Ground state of a quantum graph with two independent loops and five Dirichlet ends

The wires are AC, GH, CO, DO of length 2; AB, BE, GI, EO, GO of length 3; AD, CH, DG, EF, HI, IJ, BO of length 6. On each, the Hamiltonian is −d²/dx². At an end marked O, ψ = 0. At the vertices A to J, ψ is continuous and its outgoing slopes add up to zero. Bound the lowest level λ₁.

Bounds are rounded outwards (lower ones down, upper ones up), and the tabulated energies are rounded up. Gaps come from the printed bounds.

The total length is 65, and cutting EF or IJ would isolate a part from O, so rearrangement onto an interval with one free end gives λ₁ ≥ π²/16900 ≥ 0.000584.

The torsion function w solves −w″ = 1. Its vertex values, named after the vertices, obey Σ(own − neighbour's)/ℓ = Σℓ/2, summed over a vertex's wires, of lengths ℓ:

6A − 2B − 3C − D = 33
−2A + 5B − 2E = 36
−3A + 7C − H = 30
−A + 5D − G = 42
−2B + 5E − F = 36
−E + F = 18
−D + 8G − 3H − 2I = 42
−C − 3G + 5H − I = 42
−2G − H + 4I − J = 45
−I + J = 18

So (A, B, C, D, E, F, G, H, I, J) = (10332, 9954, 8184, 7500, 9081, 14553, 14400, 17172, 21708, 27180)/304.

wire | ℓ | w, with x from the first end | maximum | ∫w | ∫w²
AB | 3 | 2583/76 + 165x/152 − x²/2 | 34.58 at x = 165/152 | 102.3 | 3492.25
AC | 2 | 2583/76 − 385x/152 − x²/2 | 33.99 at A | 61.6 | 1904.08
AD | 6 | 2583/76 + 55x/38 − x²/2 | 35.03 at x = 55/38 | 7371/38 | 6325.16
BE | 3 | 4977/152 + 165x/304 − x²/2 | 32.89 at x = 165/304 | 96.2 | 3085.46
CH | 6 | 1023/38 + 1205x/152 − x²/2 | 56.49 at H | 268.2 | 12438.53
DG | 6 | 1875/76 + 1031x/152 − x²/2 | 900/19 at G | 234.1 | 9403.62
EF | 6 | 9081/304 + 6x − x²/2 | 47.87 at F | 251.2 | 10692.24
GH | 2 | 900/19 + 845x/152 − x²/2 | 56.49 at H | 104.5 | 5476.32
GI | 3 | 900/19 + 723x/76 − x²/2 | 71.41 at I | 180.4 | 10994.61
HI | 6 | 4293/76 + 417x/76 − x²/2 | 71.54 at x = 417/76 | 7632/19 | 27013.82
IJ | 6 | 5427/76 + 6x − x²/2 | 89.41 at J | 19017/38 | 41914.06
BO | 6 | 4977/152 − 747x/304 − x²/2 | 32.74 at B | 116.2 | 2798.44
CO | 2 | 1023/38 − 947x/76 − x²/2 | 1023/38 at C | 27.6 | 501.38
DO | 2 | 1875/76 − 1723x/152 − x²/2 | 24.67 at D | 25.3 | 422.49
EO | 3 | 9081/304 − 2571x/304 − x²/2 | 29.87 at E | 47.1 | 961.56
GO | 3 | 900/19 − 543x/38 − x²/2 | 900/19 at G | 73.3 | 2352.37

For a positive function, the least value of −w″/w is a lower bound (Barta), so λ₁ ≥ 1/max w ≥ 0.01118. As a trial state, w gives λ₁ ≤ ∫w/∫w² ≈ 2684/139776, at most 0.01921.

Grounding one more vertex (ψ = 0 there) gives a lowest level of at most λ₂. The new torsion function peaks at 83.35 for A, 86.75 for B, 81.12 for C, 82.27 for D, 88.22 for E, 88.93 for F, 46.01 for G, 49.05 for H, 46.35 for I and 47.14 for J. With G grounded it has A = 1167/44, B = 2553/88, C = 399/22, D = 603/44, E = 4929/176, F = 8097/176, H = 765/44, I = 1179/44, J = 1971/44 and peaks at F, so Barta gives λ₂ ≥ 0.0217.

With more digits, the energy of w is 2684.223/139776.4 ≈ 0.019204, and its variance is 65/139776.4 − 0.019204² ≈ 9.62×10⁻⁵. Temple's bound is 0.019204 − 9.62×10⁻⁵/(0.0217 − 0.019204), which leaves nothing. Each further step solves −v″ = w and replaces w by v. The table gives its energy and variance, and Temple's bound both with λ₂ ≥ 0.0217 and with λ₂ ≥ 0.0327, which an exact count of levels proves.

step | upper | variance | lower, with 0.0217 | with 0.0327 | smaller gap/upper | time so far
1 | 0.01921 | 9.62×10⁻⁵ | no bound | 0.01207 | 37% | <1 ms
2 | 0.01724 | 1.037×10⁻⁵ | 0.01491 | 0.01656 | 3.9% | 2 ms
3 | 0.01682 | 2.28×10⁻⁶ | 0.01635 | 0.01667 | 0.89% | 4 ms
4 | 0.016718 | 5.6×10⁻⁷ | 0.016605 | 0.016682 | 0.22% | 7 ms

With the bound on λ₂ at 1.96 times the last energy, this converges slowly. On a wire of length ℓ, a solution of energy k² is fixed by its end values, which allows an exact count. The number of levels below k² is Σ⌊kℓ/π⌋ plus the number of negative Gaussian pivots of the vertex matrix with diagonal Σ cot kℓ and off-diagonals −1/sin kℓ.

Here every kℓ is below π, so only the pivots count.

k | pivots, A to J | count
0.1291 | 7.26, 4.96, 6.07, 5.35, 4.39, 0.556, 9.33, 3.77, 2.00, 0.0014 | 0
0.1292 | 7.25, 4.95, 6.06, 5.35, 4.38, 0.555, 9.32, 3.76, 2.00, −0.00074 | 1

The count alone gives 0.016666 ≤ λ₁ ≤ 0.016693. The iteration's best lower bound is sharper, so in all 0.016682 ≤ λ₁ ≤ 0.016693.